A massless particle in the sech well in one dimension: local-energy bounds for a nonlocal operator

In the continuum in one dimension (ħ = c = 1), H = |p| + V(r), where |p| = √(−∇²), r = |x| and V = −8 sech(r). Bound the lowest level E for even parity and odd parity. Gaps are relative to the binding energy.

Bounds are rounded outwards (lower ones down, upper ones up). Gaps come from the printed numbers.

Dividing out x turns the odd sector into the radial problem in D = 3 dimensions, and the even one has D = 1. The kernel of |p| is negative off the diagonal, so Barta's inequality survives: E ≥ inf L, with L = V + (|p|ψ)/ψ, for any positive ψ. Take ψ = z^h Q(z), with z = a²/(a² + r²), h = (D + 1)/2 and a polynomial Q. Since z^h is the Poisson kernel, |p| acts on it by a derivative in a, and further derivatives give |p|z^(h+j) = z^h Tⱼ(z)/a, with T₀ = 2hz − 1 and Tⱼ₊₁ = Tⱼ + [Tⱼ/2 − (1 − z)(hTⱼ + zTⱼ′)]/(h + j). For each number of terms, a is chosen anew and linear programs choose Q, which is rounded to integers, and interval arithmetic proves each infimum. The tables show L at a few radii, the Ritz upper bound from the same functions, and the gap between the two bounds.

For even parity, D = 1, and the recursion starts with T₀ = −1 + 2z, T₁ = −1/2 − 2z + 4z², T₂ = −3/8 − 3z/4 − 3z² + 6z³ and T₃ = −5/16 − z/2 − z² − 4z³ + 8z⁴.
- a = 0.8 and Q = 1 give L = V + (−5 + 10z)/4 ≥ −6.75, tightest at r = 0. This ψ has ⟨|p|⟩ = 5/8 and ⟨V⟩ ≈ −6.8989.
- a = 1 and Q = 1 + 10z give L = V + (−6 − 18z + 40z²)/Q ≥ −6.558, tightest at r ≈ 0.28.
- a = 1.2 and Q = 1 + 15z² give L = V + (−265 − 370z − 1800z² + 3600z³)/(48Q) ≥ −6.5, tightest at r ≈ 0.44.
- a = 1.2 and Q = 3 − 8z + 35z² − 6z³ give L = V + (−205 − 25z − 2620z² + 4680z³ − 960z⁴)/(24Q) ≥ −6.4905, tightest at r ≈ 0.27.
- a = 1.5 and Q = 60 + 77z + 439z² + 117z³ + 625z⁴ + 457z⁵ give L ≥ −6.4865, tightest at r ≈ 0.31.
terms | L(0.05) | L(0.15) | L(0.3) | L(0.6) | L(1.5) | lower | upper | gap | lower bound's time
1 | −6.75 | −6.75 | −6.71 | −6.40 | −4.10 | −6.75 | −6.273 | 7.3% | 10 ms
2 | −6.546 | −6.551 | −6.557 | −6.462 | −5.302 | −6.558 | −6.4845 | 1.1% | 0.2 s
3 | −6.484 | −6.487 | −6.496 | −6.493 | −6.379 | −6.5 | −6.4864 | 0.21% | 0.2 s
4 | −6.4896 | −6.4901 | −6.4904 | −6.4838 | −6.4744 | −6.4905 | −6.48643 | 0.063% | 0.3 s
6 | −6.486476 | −6.486486 | −6.486499 | −6.486465 | −6.48474 | −6.4865 | −6.4864585 | 0.00064% | 0.4 s
With up to eight terms Ritz reaches −6.4864585, which leaves a gap of 0.00064% of the binding energy, itself about 6.49.

For odd parity, D = 3, and the recursion starts with T₀ = −1 + 4z, T₁ = −1/4 − 2z + 6z², T₂ = −1/8 − z/2 − 3z² + 8z³ and T₃ = −5/64 − z/4 − 3z²/4 − 4z³ + 10z⁴.
- a = 0.8 and Q = 1 give L = V + (−5 + 20z)/4 ≥ −4.81, tightest at r ≈ 0.64. This ψ has ⟨|p|⟩ = 15/8 and ⟨V⟩ ≈ −6.3957.
- a = 1 and Q = 1 + 3z give L = V + (−7 − 8z + 72z²)/(4Q) ≥ −4.72, tightest at r ≈ 0.63.
- a = 1.2 and Q = 1 + 5z + 17z² give L = V + (−175 − 580z − 840z² + 5440z³)/(48Q) ≥ −4.639, tightest at r ≈ 0.63.
- a = 1.2 and Q = 20 − 79z + 440z² − 154z³ give L = V + (−6915 + 9040z − 268560z² + 661760z³ − 246400z⁴)/(192Q) ≥ −4.5832, tightest at r ≈ 0, 0.66 and 1.5.
- a = 1.5 and Q = 92 − 48z + 1901z² − 1144z³ + 4920z⁴ − 111z⁵ give L ≥ −4.58145, tightest at r ≈ 0.44 and 1.0.
terms | L(0.12) | L(0.3) | L(0.6) | L(1.5) | L(3) | lower | upper | gap | lower bound's time
1 | −4.30 | −4.52 | −4.80 | −3.54 | −1.71 | −4.81 | −4.520 | 6.3% | 10 ms
2 | −4.46 | −4.57 | −4.72 | −3.74 | −2.16 | −4.72 | −4.575 | 3.2% | 0.2 s
3 | −4.528 | −4.572 | −4.638 | −4.175 | −3.451 | −4.639 | −4.5807 | 1.3% | 0.3 s
4 | −4.5827 | −4.5818 | −4.5830 | −4.5828 | −3.580 | −4.5832 | −4.58135 | 0.040% | 0.3 s
6 | −4.581323 | −4.581412 | −4.581416 | −4.580855 | −4.5341 | −4.58145 | −4.5813784 | 0.0016% | 0.4 s
With up to eight terms Ritz reaches −4.5813784, which leaves a gap of 0.0016% of the binding energy, itself about 4.58.

The step from even parity to odd parity is between 1.90500 and 1.90513.